Ground state of 19 particles with the Coulomb repulsion 1/r in a 3D harmonic trap

19 identical classical particles move in 3 dimensions, each with the energy U = ρ²/2 at distance ρ from the centre. Each of the 171 pairs adds v = 1/r, with r the straight-line distance. Enclose the lowest energy E₀ over all configurations.

Bounds, including the cost of any other n, are rounded outwards (lower ones down, upper ones up). Gaps come from the printed bounds.

The tangent in r² at r = 2.67 gives v ≥ 0.56179 − 0.026269r² (rounded outwards). As Σ_pairs r² ≤ 19 Σρ², each particle is left with U − 0.499111ρ² ≥ 0, and E₀ ≥ 96.06.

The best of 600 numerical descents (point group D4d), with its particles grouped by ρ, and with distances and energies from the unrounded positions:
particles | ρ | nearest r | ΣU | Σv within
1 | 0 | 1.968 | 0 | 0
18 | 1.97 to 1.98 | 1.59 to 1.65 | 35.007 | 60.888
Pairs between rows add 9.127. The total, verified and rounded up, gives E₀ ≤ 105.022.

Let K(x, x′) = Σ_m K_m(ρ, ρ′) P_m(cos γ), with Legendre polynomials of the angle γ at the centre. If each K_m is a positive semidefinite form in a few functions of ρ, then Σ_ij K, with i = j included, is a sum of squares. Subtracting it and sharing the one-body terms among the pairs gives E₀ ≥ 171 min [v − 2K(x, x′) + W(x) + W(x′)] with W = [U − K(x, x)]/18. With functions adapted to the trial configuration above, a semidefinite program picks K at sampled positions, and the minimum is then bounded rigorously on small cells, and far out by the growth of U. Its dual, the relaxed optimum, is a pair distribution that no configuration need have. The table gives its (uncertified) particle count and mean ρ in zones cut midway between the rows above. Gaps are relative to 19a|v′(a)| = 11.9, with a = 1.59 the median nearest distance.
functions for m = 0, 1, … | relaxed optimum | lower bound | gap | seconds
3 1 1 | 0.68 at 0.39, 18.32 at 1.86 | 100.24 | 40% | 5.7
4 2 2 1 1 | 0.17 at 0.03, 18.83 at 1.9 | 104.396 | 5.3% | 6.9
4 3 2 2 1 1 1 | 1.07 at 0.13, 17.93 at 1.97 | 104.870 | 1.3% | 7.4
5 4 3 3 2 2 1 1 1 | 1.01 at 0.01, 17.99 at 1.97 | 104.952 | 0.59% | 6.6
6 4 4 3 3 2 2 2 1 1 1 0 1 | 1 at 0.01, 18 at 1.97 | 104.965 | 0.48% | 7.6

A harmonic costs nothing on a thin shell where its own sum vanishes. On the trial's largest row, the unrounded angles give Σ_ij P_m(cos γ) = 0, 0.001, 0, 0.18, 0.05, 1.1, 63.09, 39.21, 10.14, 11.58, 1.11, 10.26 for m = 1 to 12. Of the best kernel's gap of 0.057 (with shares from unrounded values), 26% is the trial's Σ_ij K, led by m = 4 (10%), m = 6 (6%), m = 9 (5%) and m = 10 (4%). Passing from sampled positions to whole cells loses 6%, and the rest is pairs above the minimum.

The number n of particles with ρ < 1 is 1 in the trial and 1 in the best kernel's relaxed optimum. Once n is fixed, pairs with two, one or no particles there can have separate minima. For n = 1 a new kernel gives 18 × 0.613429 + 153 × 0.613881 ≥ 104.965. One more kernel is made for n = 0 and one for n = 2 to 19 together (26 s in all), and each n takes the best bound from any kernel, the earlier ones included:
n | E, at least
0 | 105.189
1 | 104.965
2 | 105.080
3 | 105.230
4 to 19 | 105.382
Every ground state thus has n = 1, and any other n costs at least 0.058 more. In all, 104.965 ≤ E₀ ≤ 105.022, a gap of 0.48% against the tangent's 75%.